Is there a gap in a qubit chain with the move 0001 ↔ 0010?

Each site of an infinite chain has the states |0⟩, |1⟩, and H = Σhᵢ, where hᵢ acts on 4 consecutive sites as P₁ + P₂, with orthogonal projectors on
P₁: 2|0001⟩ − |0010⟩
P₂: the span of |1010⟩, |1110⟩
Bound Δ, the infimum of the positive spectrum over all finite defects and domain walls between zero-energy states.

All bounds are rounded outwards (lower ones down, upper ones up). The percentage width comes from the printed bounds.

The moves conserve the count N(1). Up to period 3, the repeating patterns on which no term acts are 0, 1 and 011.

Upper bounds. H maps a finite defect in such patterns only to other shapes and positions of it, and any positive level among these is at least Δ (z is the Bloch phase per step, tried at ±1). A search of hundreds of defects for low levels gave these examples:
- …000 1 000… only hops, in steps of 1. On it 5H = 5 − 2z − 2z⁻¹. At z = 1 this is 1/5.
- …110110 00111 000… and …110110 01011 000… form a closed class, which stays in place. On it 5H = [[9,−2], [−2,1]]. Here the lowest level is (5 − 2√5)/5 ≤ 0.1056.
- …110110 000111 000…, …110110 001011 000… and …110110 010011 000… form a closed class, which stays in place. On it 5H = [[9,−2,0], [−2,5,−2], [0,−2,1]]. Here the lowest level is (5 − 2√6)/5 ≤ 0.0202042.

On 5 sites, h₁+h₂ splits the strings on which it acts into connected classes:
00001 00010 00100: [[4,−2,0], [−2,5,−2], [0,−2,1]]/5, eigenvalues 0, 3/5, 7/5
00011 00101 (and 1 more with this spectrum): [[4,−2], [−2,1]]/5, eigenvalues 0, 1
01010 (and 7 more with this spectrum): 1

On 7 sites, h₁+h₂+h₃+h₄ has these lowest classes:
0000001 0000010 0000100 0001000 0010000: [[4,−2,0,0,0], [−2,5,−2,0,0], [0,−2,5,−2,0], [0,0,−2,5,−2], [0,0,0,−2,1]]/5, characteristic polynomial x(25x² − 40x + 11)(25x² − 60x + 31), eigenvalues 0, (4 − √5)/5, (6 − √5)/5, (4 + √5)/5, (6 + √5)/5
0000011 0000101 0000110 0001001 0001010 0010001 0010010: [[4,−2,0,0,0,0,0], [−2,5,0,−2,0,0,0], [0,0,4,0,−2,0,0], [0,−2,0,5,0,−2,0], [0,0,−2,0,10,0,−2], [0,0,0,−2,0,5,−2], [0,0,0,0,−2,−2,2]]/5, eigenvalues 0.0757, 0.360, 0.678, 0.780, …
0000111 0001011 0010011 (and 3 more with this spectrum): [[4,−2,0], [−2,5,−2], [0,−2,1]]/5, eigenvalues 0, 3/5, 7/5
0001100 0010100 (and 2 more with this spectrum): [[4,−2], [−2,6]]/5, characteristic polynomial 5x² − 10x + 4, eigenvalues (5 − √5)/5, (5 + √5)/5
0001110 0010110: [[9,−2], [−2,1]]/5, characteristic polynomial 5x² − 10x + 1, eigenvalues (5 − 2√5)/5, (5 + 2√5)/5
1000001 1000010 1000100 1001000: [[4,−2,0,0], [−2,5,−2,0], [0,−2,5,−2], [0,0,−2,1]]/5, characteristic polynomial x(x − 1)(25x² − 50x + 17), eigenvalues 0, (5 − 2√2)/5, 1, (5 + 2√2)/5

Lower bounds. Let εₘ be the least nonzero level of m consecutive terms with open ends. Terms more than 3 apart commute, so their products are ≥ 0, and ‖h‖ ≤ 1. Squaring the block and adding its translates, as Knabe did, then gives Δ ≥ (mεₘ − 3²)/(m − 3), which no length below makes positive. More flexibly, a semidefinite program makes Σᵢⱼhᵢhⱼ/(m − |i − j|) − γΣhᵢ/m + Y⊗1 − 1⊗Y ≥ 0 on the block, where Y acts on the excited states of m − 1 terms, within each class of strings that they connect. Over all translates Y cancels and only distant products are missing, so H² ≥ γH and Δ ≥ γ.
m | largest matrix | εₘ ≥ | in the class of | unknowns in Y | γ | seconds
4 | 7 | 0.0757 | 0000011 | 40 | fails (≈ −0.33) | 0.06
5 | 12 | 0.0202 | 00001110 | 126 | fails (≈ −0.13) | 0.1
6 | 18 | 0.0202 | 000011100 | 362 | fails (≈ −0.12) | 0.3
7 | 30 | 0.0202 | 0000111000 | 966 | 0.0202040 | 4
8 | 55 | 0.0202 | 00001110000 | – | not run | 0.4
9 | 88 | 0.0202 | 000011100000 | – | not run | 0.5

What mattered at m = 7. Each version of that inequality is limited by a worst block state (uncertified), whose products at distance 0, 1, … add up to about the best γ, in units of its energy. With Y = 0 it has 2, 23, 15, 14, 20, 13, 13% of its energy on successive terms (averaged over degenerate states), whereas Y forces equal shares.
version | % of its energy in the leading parts of h | products by distance | γ
Y = 0 | P₁: 54, P₂: 46 | 1.000, −0.133, ≈0, −1.500, ≈0, ≈0, ≈0 | none
no products beyond distance 3 | P₁: 58, P₂: 42 | 1.0000, −0.1633, ≈0, −0.8165 | 0.0202040
full | P₁: 58, P₂: 42 | 1.0000, −0.1633, ≈0, −0.8165, ≈0, ≈0, ≈0 | 0.0202040

So 0.0202040 ≤ Δ ≤ 0.0202042, a width of under 0.001% of the upper bound.